7 to 40 fermions held together by a Coulomb-plus-linear potential

N identical fermions move in the three-dimensional continuum at zero total momentum, with H = Σpᵢ²/2m + Σv(rᵢⱼ) over all pairs and v(r) = r − 2/r. Units are ħ = m = 1. They have three spin states. Bound the bottom E of the spectrum when these hold 3 + 2 + 2, 7 + 6 + 5 or 20 + 11 + 9 particles.

Bounds are rounded outwards (lower ones down, upper ones up), with each boson energy in the summary rounded up. Gaps come from the printed numbers.

Pairs. At zero total momentum H is the sum over pairs of ap² + v with a = 2/N (Hall–Post), so an even pair is above that operator's lowest even level, and an odd pair above its lowest odd one. Even pairs outnumber odd ones by at most Σ(column − row) over the Young diagram whose columns are the spin populations.
Stars. H is also half the sum, over each choice of a central particle, of the others moving independently around it in ap² + v with a = 1/(N − 1) (Lévy-Leblond). They must fill its levels by Pauli's rule. Let Fₙ be the sum of the lowest n states; labels such as 1p count the levels within a partial wave. A spin state with n particles then contributes [(N − n)Fₙ + nFₙ₋₁]/2.
Upper bounds come from determinants of oscillator orbitals, the lowest being exp(−r²/2s), filled in the order x, y, z, xx, xy, xz, yy, …. With Q quanta, their internal kinetic energy is (Q + (3/2)(N − 1))/2s, and their potential energy is a sum of Talmi integrals Iₖ, the means of v in the densities r²ᵏ exp(−r²/2s). As v is concave in r², any tangent α + λr² lies above it, and that solvable problem bounds E from the same side (envelope theory).

N = 3 + 2 + 2. At a = 2/7 the even and odd levels are at least −3.087 and 0.263. The diagram gives 1, so at least 10 of the 21 pairs are odd, and E ≥ 11 × (−3.087) + 10 × 0.263 ≥ −31.33. At a = 1/6 the lowest states are at or above −5.754 (1s) and −0.755 (1p ×3), so E ≥ 2 F₃ + 6.5 F₂ + 2 F₁ = 2 × (−7.264) + 6.5 × (−6.509) + 2 × (−5.754) ≥ −68.35. The determinant has Q = 4 and ⟨H⟩ = 6.5/s + (39/4)I₀ + (17/2)I₁ + (11/4)I₂. At s = 0.153, I₀, I₁, … ≈ −3.4555, −1.8875, −1.1771, so ⟨H⟩ ≈ 42.484 − 52.972 and E ≤ −10.48. The tangent at r = 0.935 has α ≈ −2.741 and λ ≈ 1.758, so E ≤ 21α + 13√(14λ) ≤ 6.94.

N = 7 + 6 + 5. At a = 1/9 the even and odd levels are at least −8.835 and −1.727. The diagram gives −30, so on average at least 91.5 of the 153 pairs are odd, and E ≥ 61.5 × (−8.835) + 91.5 × (−1.727) ≥ −702. At a = 1/17 the lowest states are at or above −16.912 (1s), −3.962 (1p ×3), −3.904 (2s) and −1.315 (1d ×5), so E ≥ 5.5 F₇ + 9.5 F₆ + 9.5 F₅ + 2.5 F₄ = 5.5 × (−35.332) + 9.5 × (−34.017) + 9.5 × (−32.702) + 2.5 × (−28.798) ≥ −901. The determinant has Q = 21 and ⟨H⟩ = 23.25/s + (2631/64)I₀ + (1171/16)I₁ + (281/32)I₂ + (343/16)I₃ + (543/64)I₄. At s = 0.0588, I₀, I₁, … ≈ −6.194, −3.871, −2.891, −2.301, −1.888, so ⟨H⟩ ≈ 395.4 − 628.7 and E ≤ −233. The tangent at r = 0.677 has α ≈ −4.093 and λ ≈ 3.961, so E ≤ 153α + 46.5√(36λ) ≤ −70.

N = 20 + 11 + 9. At a = 1/20 the even and odd levels are at least −19.93 and −4.76. The diagram gives −252, so at least 516 of the 780 pairs are odd, and E ≥ 264 × (−19.93) + 516 × (−4.76) ≥ −7718. At a = 1/39 the lowest states are at or above −38.97 (1s), −9.63 (1p ×3), −9.60 (2s), −4.07 (1d ×5), −4.02 (2p ×3), −4.00 (3s) and −2.00 (1f ×7), so E ≥ 10 F₂₀ + 10 F₁₉ + 14.5 F₁₁ + 5.5 F₁₀ + 15.5 F₉ + 4.5 F₈ = 10 × (−125.87) + 10 × (−123.87) + 14.5 × (−101.83) + 5.5 × (−97.81) + 15.5 × (−93.74) + 4.5 × (−89.67) ≥ −6369. The determinant has Q = 76 and ⟨H⟩ = 67.25/s + ⟨V⟩. At s = 0.0264, ⟨H⟩ ≈ 2547.3 − 4469.8 and E ≤ −1922. The tangent at r = 0.523 has α ≈ −5.475 and λ ≈ 7.946, so E ≤ 780α + 134.5√(80λ) ≤ −879.

Summary. The first bound puts every pair in the even level. The gap is between the best lower bound and the upper one, relative to the trial state's kinetic energy.
N | no Pauli rule | parity | stars | upper bound | gap
3 + 2 + 2 | −64.83 | −31.33 | −68.35 | −10.48 | 49% (parity)
7 + 6 + 5 | −1352 | −702 | −901 | −233 | 119% (parity)
20 + 11 + 9 | −15546 | −7718 | −6369 | −1922 | 175% (stars)
Subtracting the energy of a Gaussian state of as many bosons proves that antisymmetry costs at least −31.33 + 53.67 = 22.34 for N = 7, −702 + 1143 = 441 for N = 18 and −6369 + 13183 = 6814 for N = 40.